Width of the third band of the optical lattice 1.5 cos 2x

An atom on the infinite line has H = −d²/dx² + V with V = 1.5 cos 2x, of period π, in recoil units. Bound the width of band 3, counting the lowest as 1.

Bounds are rounded outwards (lower ones down, upper ones up). Percentages, and bounds on the width for this V, come from the printed numbers.

V is even, so by Floquet theory gap n lies between the levels aₙ and bₙ that grow out of cos nx and sin nx. Band 3 runs from max(a₂, b₂) to min(a₃, b₃), and bounding all four as below shows that these are a₂ and b₃. Adding the amplitudes gives V ≥ v = −1.5.

a₂ is the second level among 1, cos 2x, cos 4x, …, where
V × 1 = 1.5 cos 2x
V cos 2x = 0.75 + 0.75 cos 4x
V cos 4x = 0.75 cos 2x + 0.75 cos 6x
Twice the mean of f(H − E)g, for f and g up to cos 4x, is the matrix

  [−2E, 1.5, 0]
  [1.5, 4 − E, 0.75]
  [0, 0.75, 16 − E]

At E = 4.219 its pivots in Gaussian elimination (exact in sign) are −8.44, 0.0477 and −0.0236. As two are negative, min–max gives a₂ < 4.219. On the omitted waves H − E ≥ q² + v − E, where q ≥ 6 is the wave number. So the Schur complement is at least the matrix minus Σ uuᵀ/(q² + v − E), with u each wave's column of couplings. For the lower bound take E = 4.218:

omitted | u | denominator
cos 6x | (0, 0, 0.75) | 36 − 1.5 − 4.218 = 30.282

The entries that change are
(3, 3): 11.782 − 0.5625/30.282 ≈ 11.7634

The pivots become −8.44, 0.0487 and 0.216. As only one is negative, a₂ ≥ 4.218.

b₃ is the second level among sin x, sin 3x, sin 5x, …, where
V sin x = −0.75 sin x + 0.75 sin 3x
V sin 3x = 0.75 sin x + 0.75 sin 5x
V sin 5x = 0.75 sin 3x + 0.75 sin 7x
Up to sin 5x the matrix is

  [0.25 − E, 0.75, 0]
  [0.75, 9 − E, 0.75]
  [0, 0.75, 25 − E]

At E = 9.029 its pivots are −8.78, 0.0351 and −0.0668. As two are negative, b₃ < 9.029. For the lower bound take E = 9.028:

omitted | u | denominator
sin 7x | (0, 0, 0.75) | 49 − 1.5 − 9.028 = 38.472

The entries that change are
(3, 3): 15.972 − 0.5625/38.472 ≈ 15.9574

The pivots become −8.78, 0.0361 and 0.367. As only one is negative, b₃ ≥ 9.028.

So 4.809 ≤ b₃ − a₂ ≤ 4.811. With other numbers of waves in each sector:

waves | a₂ | b₃ | uncertainty/width | time
2 | [4.212, 4.264] | [9.025, 9.064] | 1.9% | 2 ms
3 | [4.218839, 4.218911] | [9.028822, 9.028855] | 0.0022% | 2 ms
4 | [4.21884318, 4.21884321] | [9.02882387, 9.02882389] | 1.0×10⁻⁶% | 2 ms

The width therefore lies in [4.80998066, 4.80998071], about 96% of the free value 9 − 4.

A band's Wannier function is centred on x = 0 if its two edges have the same parity, and on π/2 otherwise (Kohn, Zak). Certified with up to 24 waves, and rounded outwards:

band | bottom | top | centre
1 | a₀ ≥ −0.26588 | b₁ ≤ 0.18602 | π/2
2 | a₁ ≥ 1.67297 | b₂ ≤ 3.95324 | π/2
3 | a₂ ≥ 4.21884 | b₃ ≤ 9.02883 | π/2
4 | a₃ ≥ 9.04186 | b₄ ≤ 16.01864 | π/2

Changing one amplitude:

amplitude of cos 2x | width of band 3
0.375 | [4.98, 4.99]
0.75 | [4.95, 4.96]
1.5 | [4.80, 4.81]
3 | [4.34, 4.35]